The one-dimensional soft-Coulomb model of N⁵⁺

Two electrons on a continuous line repel by w(r) = 1/√(r² + 1), in atomic units. A nucleus of charge 7 attracts each with v(x) = −7/√(x² + 1). E is the lowest singlet, and E′ the second singlet.

Bounds, including those on v and orbital energies, are rounded outwards (lower ones down, upper ones up). Gaps come from the printed numbers.

Cutting the line at ±6 with Neumann conditions can only lower E, and v ≥ −1.151 outside. With one or two electrons out there, their repulsion dropped and the rest bounded as below, the energy is at least −5.900 − 1.151 = −7.051 or −2 × 1.151 = −2.302. So a lower bound for |x| < 6 holds on the whole line, up to −7.051.

At the nucleus, v(0) = −7. Inside the cuts, orbitals 1 to 3 have energies of at least −5.900, −4.107, −2.963. Dropping w gives E ≥ −2 × 5.900 = −11.800.

A preliminary trial state gives E ≤ −10.95. Bazley's inequality w ≥ P[P(w + c)⁻¹P]⁻¹P − c holds for any projection P and shift c > 0. If P keeps the orbital products with energy under the cutoff −10.95 + c, all others stay at or above −10.95, and a finite matrix gives the bound. For the orbitals (1,1) alone, ⟨w⟩ ≈ 0.853 would become 1/0.3515 − 2 ≈ 0.845 at c = 2. The cutoff −8.95 keeps (1,1) and (1,2), where 1/(w + 2) ≈ [[0.351, 0], [0, 0.357]]. From unrounded entries and orbital energies, H becomes [[−10.954, 0], [0, −9.207]], which gives −10.954. The final trial state's main configurations in the first eight orbitals have these uncertified weights.
orbitals | energy | in that matrix's lowest state | in the final trial state
(1,1) | −2 × 5.900 = −11.800 | 1.0000 | 0.9981
(1,3) | −5.900 − 2.963 = −8.863 | left out | 0.0011
(2,2) | −2 × 4.107 = −8.214 | left out | 0.0006
all others | – | under 0.0005 | 0.0002

Rayleigh–Ritz with walls at ±6 gives upper bounds, and gaps are relative to w's effect, 0.848.
c | cutoff | Neumann states | lower | upper | gap | time
2 | −8.95 | 2 | −10.9536 | −10.9460 | 0.90% | 20 ms
3 | −7.95 | 5 | −10.9525 | −10.9510 | 0.18% | 20 ms
7 | −3.95 | 27 | −10.95196 | −10.95182 | 0.017% | 30 ms
15 | 4.05 | 127 | −10.9519301 | −10.9519241 | 0.00071% | 40 ms
So −10.9519301 ≤ E ≤ −10.9519241. Removing one electron leaves N⁶⁺ in [−5.89941, −5.89940], costing 5.0525141 to 5.0525301.

The same method encloses the other state.
state | bound without w (inside the cuts) | main orbitals and weight | lower | upper | minus E
second singlet | −10.007 | (1,2), 99% | −9.209501 | −9.209484 | [1.7424231, 1.7424461]

Heavier nuclei give:
nuclear charge | E | E′ − E
8 | [−12.76616, −12.76615] | [1.91744, 1.91746]
9 | [−14.59211, −14.59210] | [2.08207, 2.08210]
11 | [−18.27175, −18.27174] | [2.38669, 2.38671]